Band minimum with Raman-type spin–orbit coupling, in a square lattice with plane group p4mm

A spin-½ particle in the infinite plane has H = p² + p₁σy + 0.1 σz + V, where p₁ and p₂ are the components of −i∇ along ∇x and across it (on the side of ∇y), and

V = −1.5 C₁ + C₂
C₁ = cos 2x cos y + cos x cos 2y
C₂ = cos 2x cos 2y

Lengths are in units of a/2π and energies of (2πħ/a)²/2m, for a square of side a. Reciprocal vectors G = (h, j) have integer entries, and |G|² = h² + j². Bound its least energy E₁ over all Bloch vectors.

Bounds are rounded outwards (lower ones down, upper ones up), and squared distances are rounded up. Percentages come from the printed numbers.

Term by term V ≥ −(1.5×2 + 1×1) = −4, and subdividing the cell proves V ≥ v = −2.62. First bound E₀, the least energy of p² + V, whose eigenfunction is positive and so fully symmetric.

function | t = p² | mean square
f₁ = 1 | 0 | 1
f₂ = cos x + cos y | 1 | 1
f₃ = cos x cos y | 2 | 1/4
f₄ = cos 2x + cos 2y | 4 | 1
f₅ = cos 2x cos y + cos x cos 2y | 5 | 1/2
f₆ = cos 2x cos 2y | 8 | 1/4
f₇ = cos 3x + cos 3y | 9 | 1
f₈ = cos 3x cos y + cos x cos 3y | 10 | 1/2
f₉ = cos 4x + cos 4y | 16 | 1
f₁₀ = cos 4x cos y + cos x cos 4y | 17 | 1/2
f₁₁ = cos 3x cos 3y | 18 | 1/4
f₁₂ = cos 4x cos 2y + cos 2x cos 4y | 20 | 1/2
f₁₃ = cos 4x cos 3y + cos 3x cos 4y | 25 | 1/2

C₁f₁ = f₅
C₂f₁ = f₆
Vf₁ = −1.5 f₅ + f₆
C₁f₅ = (1/2) f₁ + (1/2) f₃ + (1/4) f₄ + (1/2) f₈ + (1/4) f₉ + (1/2) f₁₁ + (1/4) f₁₂
C₂f₅ = (1/4) f₂ + (1/4) f₇ + (1/4) f₁₀ + (1/4) f₁₃
Vf₅ = −0.75 f₁ + 0.25 f₂ − 0.75 f₃ − 0.375 f₄ + 0.25 f₇ − 0.75 f₈ − 0.375 f₉ + 0.25 f₁₀ − 0.75 f₁₁ − 0.375 f₁₂ + 0.25 f₁₃

Orthogonal to f₁ and f₅, p² + V ≥ t + v ≥ 1 − 2.62 = −1.62. So E = −1.643 is a lower bound if the Schur complement of p² + V − E on f₁ and f₅ is nonnegative. Each other function lowers that by at most the product of its couplings over t + v − E, which leaves [[a, b], [b, c]], with
a = 1.643 − 0.25/7.023 ≥ 1.6074
c = 3.3215 − 0.0625/0.023 − 0.140625/1.023 − 0.140625/3.023 − 0.0625/8.023 − 0.28125/9.023 − 0.140625/15.023 − 0.03125/16.023 − 0.140625/17.023 − 0.0703125/19.023 − 0.03125/24.023 ≥ 0.3565
b = −0.75
As a > 0 and ac ≥ b², E₀ ≥ −1.643. From above, f₁ + u f₅ has energy (−1.5 u + 2.5 u²)/(1 + 0.5 u²), and u = 0.29 gives E₀ ≤ −0.215. More functions give −0.2624 ≤ E₀ ≤ −0.2623.

Without V the least energy is min [p² − √(p² + 0.01)] = −0.26, so E₁ ≥ −2.880. Multiplying the minimizing spinor plane wave by that eigenfunction gives E₁ ≤ E₀ − 0.26 ≤ −0.522. Completing squares, H = (p₁ + 0.5σy)² + p₂² − 0.25 + 0.1σz + V. A gauge field, even a matrix one, can't bring the kinetic energy below that of the spinor's modulus, so this diamagnetic inequality gives E₁ ≥ E₀ − 0.25 − 0.1 ≥ −0.613. Or give a share s of p² to the spin terms and the rest to V, and add the two parts' least energies. These rows include the best of s = 0.1, 0.2, …, 0.9:

s | spin part ≥ | lattice part ≥ | E₁ ≥
0.3 | −0.837 | −0.376 | −1.213
0.5 | −0.505 | −0.521 | −1.026
0.7 | −0.365 | −0.804 | −1.169

V's symmetries that keep the two axes, with the spin turned to match and time reversed for each reflection, leave 1/4 of the zone, a quadrilateral with corners Γ = (0, 0), X = (1/2, 0), X′ = (0, 1/2) and M = (1/2, 1/2). Keep 218 spinor waves, and use H ≥ p² − |p| − 2.72 on the rest, with |p| ≥ |G| − max |k|, in a Schur complement at energy 0.5, to get a lower matrix. Cut the domain into cells, and let μ be the lower matrix's least eigenvalue at k, which is at most the lowest band there. For any point c, μ − |k − c|² is concave in k, so its least value at the corners bounds the whole cell. With rounded entries, eight triangles give E₁ ≥ −0.534:

corners | μ there | c | squared distance to c | least difference
Γ, X′, M | −0.402, −0.235, −0.352 | (0.22, 0.22) | 0.097, 0.127, 0.157 | −0.509
Γ, (1/4, 0), (1/4, 1/4) | −0.402, −0.485, −0.431 | (0.25, 0.02) | 0.063, 0.001, 0.053 | −0.486
(1/4, 0), (3/8, 0), (3/8, 1/8) | −0.485, −0.520, −0.506 | (0.38, 0.01) | 0.017, 0.001, 0.014 | −0.521
(1/4, 0), (3/8, 1/8), (1/4, 1/4) | −0.485, −0.506, −0.431 | (0.35, 0.1) | 0.020, 0.002, 0.033 | −0.508
(1/4, 1/4), (3/8, 1/8), (1/2, 1/4) | −0.431, −0.506, −0.478 | (0.38, 0.13) | 0.032, 0.001, 0.029 | −0.507
(1/4, 1/4), (1/2, 1/4), M | −0.431, −0.478, −0.352 | (0.47, 0.25) | 0.049, 0.001, 0.064 | −0.480
(3/8, 0), X, (3/8, 1/8) | −0.520, −0.532, −0.506 | (0.49, 0.01) | 0.014, 0.001, 0.027 | −0.534
(3/8, 1/8), X, (1/2, 1/4) | −0.506, −0.532, −0.478 | (0.5, 0.02) | 0.027, 0.001, 0.053 | −0.533

Ritz's value at X gives E₁ ≤ −0.531964. The slack is the distance to the best upper bound, as a share of E₀ − E₁ ≈ 0.270. Now bisect the worst cell repeatedly, each half keeping its parent's bound if that is better. Here the corner values and distances aren't rounded.

method | E₁ ≥ | slack | time
diamagnetic | −0.613 | 30% | –
sharing, s = 0.5 | −1.026 | 183% | –
two triangles | −0.552 | 7.4% | 84 ms
eight triangles | −0.53226 | 0.11% | 0.4 s
30 triangles | −0.531979 | 0.0056% | 1.8 s

So −0.531979 ≤ E₁ ≤ −0.531964. At Γ the band is at least −0.402, so the minimum isn't there. The spin terms gain between 1.03 and 1.04 times what they do without V. At other couplings:

spin–orbit terms times | E₀ − E₁ | without V | a near-best k
0.5 | [0.107, 0.108] | 0.103 | (0.12, 0)
1 | [0.269, 0.270] | 0.260 | (0.50, 0)
1.5 | [0.567, 0.569] | 0.567 | (0.25, 0)